Proving Temple's hypothesis for ¹Σ⁺, ³Σ⁺ and ³Π in two electrons on charges 1, 3/2, 1 and 1 (line, R = 2 bohr)

Two electrons move in the continuum around fixed point charges: X(1), X(2), X(3) and X(4) lie on a line in that order, with spacing R, where R = 2. In atomic units Ĥ = h₁ + h₂ + 1/r₁₂, with h = −∇²/2 − 1/r_X(1) − (3/2)/r_X(2) − 1/r_X(3) − 1/r_X(4). Energies omit the Coulomb energy among the centres, 1/2 + 2·(3/2)/2 + 1/4 + (3/2)/4 + 1/6 ≈ 2.792. The point group is C∞v, of whose rotations about the z axis only multiples of 45° are used to sort the states. In each of the sectors ¹Σ⁺ (totally symmetric), ³Σ⁺ and ³Π (transforming like x), the levels are E₀ ≤ E₁ ≤ …, with each multiplet counted once. How much repulsion must a bound on E₁ keep for Temple's inequality to bound E₀?

Bounds are rounded outwards (lower ones and ρ down, upper ones up). Gaps and widths come from the printed numbers, and the gaps are rounded up.

For a normalized ψ of K symmetrized correlated Gaussians, λ = ⟨Ĥ⟩ is an upper bound and r = (Ĥ − λ)ψ is the residual. If λ < ρ ≤ E₁, then (Ĥ − E₀)(Ĥ − ρ) ≥ 0, which gives Temple's E₀ ≥ λ − ‖r‖²/(ρ − λ). Even with half its kinetic energy, h is certified to stay above −4. So with T the electrons' kinetic energy and any s > 0, Ĥ + c ≥ (T + s)/2 for c = 8 + s/2. Dividing the product by Ĥ + c discounts the residual's short wavelengths, and gives the weighted bound E₀ ≥ λ − μ(ρ + c)/(ρ − λ) for a certified μ ≥ 2⟨r|(T + s)⁻¹|r⟩. Both norms are rounded up far enough to cover the rounding of λ.

The states of h below −0.474 are counted by the eigenvalues above 1 of its Birman–Schwinger kernel. Expanding that in 1540 Sturmians, with a bound on the rest, shows that eigenvalue number 29 is at most 0.979, so there are only 28: 10×σ + 5×π + 3×δ + φ. Gaussian orbitals |i⟩ approximate those, and 2×π + 3×σ more, marked °, allow for correlation. Bounds on their residuals prove h ≥ Σ eᵢ|i⟩⟨i| − 0.474(1 − P), where P projects on all 35. These are the main ones used below, with their radius about the centre of charge, their mean inverse distance from each kind of centre (which shows where they sit) and their e:

orbital | √⟨r²⟩ | ⟨1/r_X(1)⟩ | ⟨1/r_X(2)⟩ | ⟨1/r_X(3)⟩ | ⟨1/r_X(4)⟩ | e
1σ | 1.42 | 0.49 | 1.44 | 0.58 | 0.27 | −2.4021
2σ | 2.12 | 0.36 | 0.54 | 0.99 | 0.57 | −1.8499
3σ | 2.99 | 0.88 | 0.54 | 0.37 | 0.43 | −1.4991
4σ | 3.12 | 0.38 | 0.50 | 0.60 | 0.78 | −1.2560
1π | 2.4 | 0.35 | 0.52 | 0.45 | 0.28 | −1.2413
5σ | 3.2 | 0.32 | 0.40 | 0.42 | 0.25 | −0.9870
2π | 3.3 | 0.32 | 0.36 | 0.39 | 0.34 | −0.9555
3π | 4.4 | 0.28 | 0.32 | 0.29 | 0.25 | −0.7308
7σ | 4.8 | 0.33 | 0.32 | 0.29 | 0.27 | −0.7222
4π | 4.6 | 0.25 | 0.27 | 0.26 | 0.25 | −0.6496
5π | 5.8 | 0.21 | 0.24 | 0.25 | 0.22 | −0.5614
7π° | 4.0 | 0.33 | 0.53 | 0.46 | 0.28 | −0.2543

Without repulsion a configuration has its bare energy, the sum of its e. A state with an electron outside P is only known to lie above −2.4021 − 0.474 = −2.8761, a ceiling on every bound from these orbitals. Bazley's projection restores part of the repulsion: by Cauchy–Schwarz, 1/r₁₂ is at least the operator that is (Q r₁₂ Q)⁻¹ on a set Q of configurations and 0 elsewhere, so that replacement lowers every level. A bound is set either by an eigenvalue of the matrix inside Q or by something left outside. Q starts from the lowest two configurations. Each later step adds the lowest one outside if that holds the bound down, and otherwise the one that gains most at that step. The first few give a certificate: with their bare energies D on a diagonal and a rounded matrix M ≥ Q r₁₂ Q, completing squares in D + M⁻¹ − x leaves as many negative ones as there are eigenvalues below x. That is done with the exact M⁻¹ and shown rounded, without terms under 0.0005, and rounding M and x can leave it a little below the table's row for the same configurations. The conclusions use each table's last row, and not these short certificates. Each table also shows how far below λ the two bounds on E₀ fall with that ρ, rounded up.

¹Σ⁺ has 13·14/2 (σ⊗σ) + 7·8/2 (π⊗π) + 3·4/2 (δ⊗δ) + 1·2/2 (φ⊗φ) = 126 configurations. With K = 256 (40 s), λ = −4.066165, ‖r‖² = 0.0439, s = 2, c = 9 and μ = 9.70×10⁻⁶.

added to Q | its bare energy | ρ set by | ρ | ρ − λ | Temple gap | weighted gap
nothing |  | 1σ 2σ | −4.252 | −0.185835 | no bound | no bound
(1σ)² | −2.4021 − 2.4021 = −4.8042 | Q's matrix | −4.150 | −0.083835 | no bound | no bound
1σ 2σ | −2.4021 − 1.8499 = −4.2520 | 1σ 3σ | −3.902 | 0.164165 | 0.268 | 0.000302
1σ 3σ | −2.4021 − 1.4991 = −3.9012 | Q's matrix | −3.794 | 0.272165 | 0.162 | 0.000186
1σ 4σ | −2.4021 − 1.2560 = −3.6581 | Q's matrix | −3.781 | 0.285165 | 0.154 | 0.000178
1π 2π | −1.2413 − 0.9555 = −2.1968 | Q's matrix | −3.779 | 0.287165 | 0.153 | 0.000177
(3σ)² | −1.4991 − 1.4991 = −2.9982 | Q's matrix | −3.778 | 0.288165 | 0.153 | 0.000176
all 126 |  | Q's matrix | −3.757 | 0.309165 | 0.142 | 0.000165

In this order it takes two configurations to lift ρ above λ. For the first three, with x = −3.795:

rows of M | rows of M⁻¹, to four decimals | diagonal of D + M⁻¹ − x
1.529  −0.283  0.382 | 0.6882  0.0678  −0.0867 | −0.3210
−0.283  2.322  −0.430 | 0.0678  0.4505  0.0622 | −0.0065
0.382  −0.430  2.696 | −0.0867  0.0622  0.3931 | 0.2869

The quadratic form is about −0.321(v₁ − 0.211v₂ + 0.270v₃)² + 0.310(v₃ + 0.141v₂)² + 0.0016v₂². Outside Q nothing is below (2σ)² at −3.6998, so E₁ ≥ −3.795, against the table's −3.794.

³Σ⁺ has 13·12/2 (σ⊗σ) + 7·6/2 (π⊗π) + 3·2/2 (δ⊗δ) = 102 configurations. With K = 256 (39 s), λ = −3.866793, ‖r‖² = 0.0379, s = 2, c = 9 and μ = 8.44×10⁻⁶.

added to Q | its bare energy | ρ set by | ρ | ρ − λ | Temple gap | weighted gap
nothing |  | 1σ 3σ | −3.902 | −0.035207 | no bound | no bound
1σ 2σ | −2.4021 − 1.8499 = −4.2520 | Q's matrix | −3.898 | −0.031207 | no bound | no bound
1σ 3σ | −2.4021 − 1.4991 = −3.9012 | 1σ 4σ | −3.659 | 0.207793 | 0.183 | 0.000217
1σ 4σ | −2.4021 − 1.2560 = −3.6581 | Q's matrix | −3.551 | 0.315793 | 0.121 | 0.000146
2σ 4σ | −1.8499 − 1.2560 = −3.1059 | Q's matrix | −3.545 | 0.321793 | 0.118 | 0.000144
1σ 7σ | −2.4021 − 0.7222 = −3.1243 | Q's matrix | −3.541 | 0.325793 | 0.117 | 0.000142
3σ 4σ | −1.4991 − 1.2560 = −2.7551 | Q's matrix | −3.539 | 0.327793 | 0.116 | 0.000141
all 102 |  | Q's matrix | −3.529 | 0.337793 | 0.113 | 0.000137

In this order it takes two configurations to lift ρ above λ. For the first three, with x = −3.552:

rows of M | rows of M⁻¹, to four decimals | diagonal of D + M⁻¹ − x
2.83  −0.27  −0.59 | 0.3682  0.0246  0.0600 | −0.3318
−0.27  2.89  0.47 | 0.0246  0.3556  −0.0445 | 0.0064
−0.59  0.47  3.43 | 0.0600  −0.0445  0.3080 | 0.2019

The quadratic form is about −0.332(v₁ − 0.074v₂ − 0.181v₃)² + 0.213(v₃ − 0.188v₂)² + 0.0007v₂². Outside Q nothing is below 1σ 5σ at −3.3891, so E₁ ≥ −3.552, against the table's −3.551.

³Π has 13·7 (σ⊗π) + 7·3 (π⊗δ) + 3·1 (δ⊗φ) = 115 configurations. With K = 256 (69 s), λ = −3.236160, ‖r‖² = 0.0361, s = 2, c = 9 and μ = 2.51×10⁻⁵. This ψ also reaches ³Φ, which Bazley's bound puts above −2.8761.

added to Q | its bare energy | ρ set by | ρ | ρ − λ | Temple gap | weighted gap
nothing |  | 1σ 2π | −3.358 | −0.121840 | no bound | no bound
1σ 1π | −2.4021 − 1.2413 = −3.6434 | Q's matrix | −3.266 | −0.029840 | no bound | no bound
1σ 2π | −2.4021 − 0.9555 = −3.3576 | 1σ 3π | −3.133 | 0.103160 | 0.350 | 0.001428
1σ 3π | −2.4021 − 0.7308 = −3.1329 | 2σ 1π | −3.092 | 0.144160 | 0.251 | 0.001029
2σ 1π | −1.8499 − 1.2413 = −3.0912 | Q's matrix | −3.058 | 0.178160 | 0.203 | 0.000838
1σ 5π | −2.4021 − 0.5614 = −2.9635 | Q's matrix | −3.054 | 0.182160 | 0.199 | 0.000820
1σ 7π° | −2.4021 − 0.2543 = −2.6564 | 1σ 4π | −3.052 | 0.184160 | 0.197 | 0.000811
all 115 |  | Q's matrix | −3.044 | 0.192160 | 0.188 | 0.000778

In this order it takes two configurations to lift ρ above λ. For the first three, with x = −3.06:

rows of M | rows of M⁻¹, to four decimals | diagonal of D + M⁻¹ − x
2.65  −0.27  −0.57 | 0.3908  0.0259  0.0501 | −0.1926
−0.27  3.42  0.34 | 0.0259  0.2964  −0.0202 | −0.0012
−0.57  0.34  4.27 | 0.0501  −0.0202  0.2425 | 0.1696

The quadratic form is about −0.193(v₁ − 0.134v₂ − 0.260v₃)² + 0.183(v₃ − 0.073v₂)² + 0.0013v₂². Outside Q nothing is below 2σ 1π at −3.0912, so E₁ ≥ −3.0912.

Below, E₀ is enclosed by λ and the smallest gap. Separate Ritz calculations bound E₁ from above. The width of E₀'s enclosure is given relative to the ionization energy (the ion's ground energy, from a separate trial function, less this level's upper bound: −2.400 + 4.066 = 1.666 for ¹Σ⁺, −2.400 + 3.866 = 1.466 for ³Σ⁺, −2.400 + 3.236 = 0.836 for ³Π).

sector | leading configurations of E₀ → E₁ (uncertified) | E₀ | width | E₁ | E₁ − E₀
¹Σ⁺ | (1σ)² (81%) → 1σ 2σ (73%) | [−4.066330, −4.066165] | 0.0099% | [−3.757, −3.733] | [0.309, 0.334]
³Σ⁺ | 1σ 2σ (95%) → 1σ 3σ (91%) | [−3.866930, −3.866793] | 0.0093% | [−3.529, −3.516] | [0.337, 0.351]
³Π | 1σ 1π (92%) → 1σ 2π (88%) | [−3.236938, −3.236160] | 0.093% | [−3.044, −3.034] | [0.192, 0.203]

The lowest triplet is ³Σ⁺, as the same methods give ³Π ≥ −3.236938, ³Δ ≥ −2.9047 and at least −2.8761 in every other sector.